Quantum bond vibrations in an acyclic C₁₁H₁₃ skeleton

In a Su–Schrieffer–Heeger model without Coulomb terms, 11 π electrons in all, each of spin ½, move on 11 carbon atoms, bonded along 1–2–3–4–5–6–7–8–9–10–11. The one-electron matrix h has −t on each of the 10 bonds, and each t is the coordinate of its own untruncated oscillator, with the potential (t − 1)²/κ and the quantum ω. In units of an unstrained bond's hopping, κ = 1 and ω = 0.1. Enclose the ground energy E, counted from the free oscillators' zero-point energy.

Bounds are rounded outwards (lower ones down, upper ones up), and both terms of a bond's energy are rounded so as to lower it. The tables' gaps come from the printed numbers.

At t = 1, det(x + h) = x(x − 1)(x + 1)(x² − 2)(x² − 3)(x⁴ − 4x² + 1). The occupied Hückel levels are −1.932, −1.732, −1.414, −1.000, −0.518, 0, the last singly, which give −13.192. A Lewis structure that doubles 2–3, 4–5, 6–7, 8–9, 10–11, at t = 2, gives E ≤ −5·3 = −15.

At any geometry the electrons' energy is at least −tr|X|, with X = h − μ, and tr|X| ≤ tr(A + XA⁻¹X)/2 for every matrix A > 0. That is quadratic in the t's, so H lies above a set of softened harmonic oscillators. For μ = 0 and a diagonal A, each atom adds −A/2. A bond gains −ct², with c the mean of 1/A on its two atoms, and its ground energy is −c/(1 − κc) + (ω/2)(√(1 − κc) − 1).
A = 2.4, as in McClelland's bound, gives E ≥ −11·1.2 − 10(0.7143 + 0.0119) = −20.462. Better, take A = 1.9 on the two atoms with one bond and 2.4 on the nine atoms with two bonds:
two bonds of type 1–2: c = 215/456, 1 − κc = 241/456, energy −0.8922 − 0.0137
eight bonds of type 2–2: c = 5/12, 1 − κc = 7/12, energy −0.7143 − 0.0119
So E ≥ −(2·1.9 + 9·2.4)/2 − 2·0.9059 − 8·0.7262 = −20.3214.

From above, relaxing the bonds to t = 1 + κp, with p the bond order, moves the levels to −3.15, −2.84, −2.36, −1.75, −1.06, 0, at an elastic cost of 4.589. From the unrounded levels, that determinant gives E ≤ −17.715, and mixing in states with one phonon and one electron–hole pair gives E ≤ −17.759 (20 ms). The tables give upper minus lower bound relative to the upper bound's gain over Hückel, here 4.567. The choice A = |X|, with μ at the Fermi level, makes the inequality exact at one geometry, but here μ lies on the half-filled level, so |X| is singular. The first two rows are worked above, and the last bound is a separate certificate with a full matrix A.
A | E ≥ | gap
a number | −20.462 | 59%
by number of bonds | −20.3214 | 56%
optimized (10 ms) | −18.171 | 9.0%

The optimized A leaves frequencies of 0.13, 0.26, 0.34, 0.41, 0.43, 0.69, 0.72, 0.75, 0.77, 0.78 times ω. Against the determinant it loses 0.456, 48% of that in the potential's minimum and 52% in zero-point energy, while the phonon admixture gains 0.044. Uncertified:
bonds | relaxed t | mean t in the lower bound
1–2, 10–11 | 1.90 | 1.89
2–3, 9–10 | 1.42 | 1.42
3–4, 8–9 | 1.77 | 1.75
4–5, 7–8 | 1.54 | 1.54
5–6, 6–7 | 1.66 | 1.64

one change | range of relaxed t | E ≥, optimized A | E ≤ | gap
ω = 0.03 | as above | −18.002 | −17.729 | 6.0%
ω = 0.3 | as above | −18.600 | −17.834 | 17%
ω = 0.5 | as above | −18.978 | −17.897 | 23%
ω = 1 | as above | −19.824 | −18.020 | 37%
κ = 0.1 | 1.05 to 1.08 | −13.727 | −13.645 | 18%
κ = 0.2 | 1.10 to 1.17 | −14.226 | −14.099 | 14%
κ = 0.3 | 1.15 to 1.26 | −14.720 | −14.553 | 12%
κ = 1.2 | 1.48 to 2.09 | −19.173 | −18.684 | 8.9%
κ = 1.5 | 1.55 to 2.38 | −20.694 | −20.079 | 8.9%